Intermediate Hamiltonians for a Woods–Saxon well

In the continuum in three dimensions, H = −21∇² + V(r), in MeV and fm, with V(r) = −50/(1 + e^((r − 7)/0.8)). Bound the lowest level E with ℓ = 2 and with ℓ = 3, by splitting off a solvable Coulomb Hamiltonian H₀ and projecting the rest on N functions. Errors, in brackets, are relative to the binding energy.

Bounds are rounded outwards (lower ones down, upper ones up), and the Sturmians' κ and Z in the safe direction. Errors come from the printed numbers.

Write H = H₀ + W with W > 0. By Cauchy–Schwarz, W ≥ Σ|i⟩(B⁻¹)ᵢⱼ⟨j| for any N functions, where Bᵢⱼ = ⟨i|1/W|j⟩. Bazley takes H₀'s lowest eigenstates, so the levels are bounded below by those of an N×N matrix, but capped at the first level of H₀ that is left out. Ritz's upper bound uses ⟨i|W|j⟩ in place of B⁻¹. Integrals and eigenvalues are enclosed in interval arithmetic, and errors are measured from the middle of a validated node count's interval. The tables give that matrix's lowest eigenvalue, the cap, and the resulting bounds.

For ℓ = 2, −33.78174 < E < −33.78173, and the next level is between −17.06 and −17.05. The base potential −251/r leaves W = 251/r − 50/(1 + e^(1.25(r − 7))). H₀'s levels begin −63001/756, −63001/1344 and about −30.0005, and its first two reduced radial functions are r³e^(−251r/126) and (1 − 251r/504)r³e^(−251r/168). In the first, ⟨1/W⟩ ≈ 0.01262644, whose inverse 79.1989 replaces ⟨W⟩ ≈ 116.779. For N = 2, with normalized functions, B ≈ [[0.01262644, −0.01144364], [−0.01144364, 0.08842548]] and B⁻¹ ≈ [[89.7227, 11.6115], [11.6115, 12.8117]].
N | matrix's lowest | cap | lower | Ritz | lower, next level
1 | −4.14 | −46.8757 | −46.9 (39%) | 33.5 (199%) | −46.9 (175%)
2 | −37.16 | −30.0005 | −37.2 (10%) | −28.4 (16%) | −30.1 (76%)
3 | −35.58 | −20.8337 | −35.6 (5.4%) | −32.3 (4.4%) | −20.9 (23%)
4 | −34.629 | −15.3064 | −34.63 (2.5%) | −33.34 (1.3%) | −20.2 (18%)
6 | −34.103 | −9.25941 | −34.11 (0.97%) | −33.67 (0.33%) | −20.1 (18%)
The cap sets the lower bound on E at N = 1.

The deeper base −470/r, tuned for N = 6, has the levels −55225/189, −55225/336 and −2209/21. In its lowest state, ⟨1/W⟩ ≈ 0.002258045, whose inverse 442.861 replaces ⟨W⟩ ≈ 534.420. For N = 2, with normalized functions, B ≈ [[0.002258045, −0.0008576569], [−0.0008576569, 0.005204238]] and B⁻¹ ≈ [[472.433, 77.8568], [77.8568, 204.982]].
N | matrix's lowest | cap | lower | Ritz | lower, next level
1 | 150.7 | −55225/336 | −165 (388%) | 243 (819%) | −165 (867%)
2 | 5.86 | −2209/21 | −105.2 (211%) | 20.7 (161%) | −105.2 (517%)
3 | −26.61 | −55225/756 | −73.1 (116%) | −21.9 (35%) | −73.1 (329%)
4 | −33.7276 | −53.6686 | −53.7 (59%) | −33.25 (1.6%) | −53.7 (215%)
6 | −33.7983 | −32.4662 | −33.799 (0.051%) | −33.65 (0.39%) | −32.5 (91%)
The cap sets the lower bound on E at N = 1, 2, 3 and 4.

Bound Coulomb states are not complete, but the Sturmians Sₙ, which are r³ e^(−κr) times Laguerre polynomials orthonormal in the weight 1/r, are. With a base −Z/r, they make H₀ + 21κ² diagonal, with entries 42κ(n + 3) − Z for n = 0, 1, …. Projecting W on Sₙ/r then proves E ≥ −21κ² if that diagonal plus B⁻¹ is positive, and no omitted entry is negative. Any Z ≥ 239 keeps W positive, and Z is taken about as large as the omitted entries allow. The Ritz column uses its own κ, at which −21κ² is its result. For N = 1, κ = 1.5 and Z = 251 give the entries −62 and 1, and B⁻¹ ≈ 134.045 lifts the first to 72. For N = 2, κ = 1.282 and Z = 268 give the entries −106.468, −52.624 and 1.22. Then B ≈ [[0.007536331, −0.003459465], [−0.003459465, 0.01250333]], and the sum [[45.5272, 42.0546], [42.0546, 38.9905]] has determinant 6.5.
N | κ | Z | lower | Sturmian Ritz | time
1 | 1.5 | 251 | −47.3 (40%) | −24.0 (29%) | 0.2 s
2 | 1.282 | 268 | −34.52 (2.2%) | −31.6 (6.5%) | 0.4 s
3 | 1.2728 | 320 | −34.03 (0.73%) | −33.12 (2.0%) | 0.8 s
4 | 1.2694 | 373 | −33.839 (0.17%) | −33.35 (1.3%) | 0.9 s
6 | 1.26851 | 479 | −33.7915 (0.029%) | −33.700 (0.24%) | 2.0 s
From below, six Sturmians beat the best result with six bound states.

For ℓ = 3, −27.2042 < E < −27.2041, and the next level is between −9.371 and −9.370. With the base −251/r, H₀'s levels begin −63001/1344, −63001/2100 and about −20.8337, and its first two reduced radial functions are r⁴e^(−251r/168) and (1 − 251r/840)r⁴e^(−251r/210). In the first, ⟨1/W⟩ ≈ 0.0503030, whose inverse 19.8795 replaces ⟨W⟩ ≈ 44.5840. For N = 2, with normalized functions, B ≈ [[0.05030304, −0.05712262], [−0.05712262, 0.1801558]] and B⁻¹ ≈ [[31.0646, 9.84976], [9.84976, 8.67385]].
N | matrix's lowest | cap | lower | Ritz | lower, next level
1 | −26.996 | −30.0005 | −30.1 (11%) | −2.2 (92%) | −30.1 (221%)
2 | −28.80 | −20.8337 | −28.8 (5.9%) | −26.1 (4.1%) | −20.9 (123%)
3 | −28.42 | −15.3064 | −28.5 (4.8%) | −26.67 (2.0%) | −15.31 (63%)
4 | −28.404 | −11.7189 | −28.5 (4.8%) | −26.68 (1.9%) | −11.72 (25%)
6 | −28.38 | −7.50012 | −28.4 (4.4%) | −26.70 (1.9%) | −11.38 (21%)
The cap sets the lower bound on E at N = 1.

The deeper base −470/r, tuned for N = 6, has the levels −55225/336, −2209/21 and −55225/756. In its lowest state, ⟨1/W⟩ ≈ 0.00424756, whose inverse 235.429 replaces ⟨W⟩ ≈ 278.797. For N = 2, with normalized functions, B ≈ [[0.00424756, −0.00165271], [−0.00165271, 0.00912415]] and B⁻¹ ≈ [[253.280, 45.8781], [45.8781, 117.909]].
N | matrix's lowest | cap | lower | Ritz | lower, next level
1 | 71.07 | −2209/21 | −105.2 (287%) | 115 (523%) | −105.2 (1020%)
2 | −8.82 | −55225/756 | −73.1 (169%) | 1.3 (105%) | −73.1 (680%)
3 | −26.299 | −53.6686 | −53.7 (97%) | −24.4 (10%) | −53.7 (473%)
4 | −27.090 | −41.0900 | −41.1 (51%) | −26.58 (2.3%) | −41.1 (339%)
6 | −27.2168 | −2209/84 | −27.217 (0.047%) | −27.160 (0.16%) | −26.3 (181%)
The cap sets the lower bound on E at N = 1, 2, 3 and 4.

With Sturmians, the entries are 42κ(n + 4) − Z. For N = 1, κ = 1.196 and Z = 251 give the entries −50.072 and 0.16, and B⁻¹ ≈ 58.2606 lifts the first to 8.2. For N = 2, κ = 1.152 and Z = 290 give the entries −96.464, −48.08 and 0.304. Then B ≈ [[0.009248176, −0.003395150], [−0.003395150, 0.01036342]], and the sum [[26.4481, 40.2671], [40.2671, 61.6051]] has determinant 7.9.
N | κ | Z | lower | Sturmian Ritz | time
1 | 1.196 | 251 | −30.1 (11%) | −22.2 (18%) | 0.2 s
2 | 1.152 | 290 | −27.87 (2.4%) | −25.7 (5.5%) | 0.4 s
3 | 1.1418 | 335 | −27.38 (0.65%) | −26.2 (3.7%) | 0.5 s
4 | 1.1399 | 382 | −27.287 (0.30%) | −26.90 (1.1%) | 0.8 s
6 | 1.13846 | 478 | −27.218 (0.051%) | −27.105 (0.36%) | 1.9 s
From below, these Sturmians don't beat the best result with six bound states.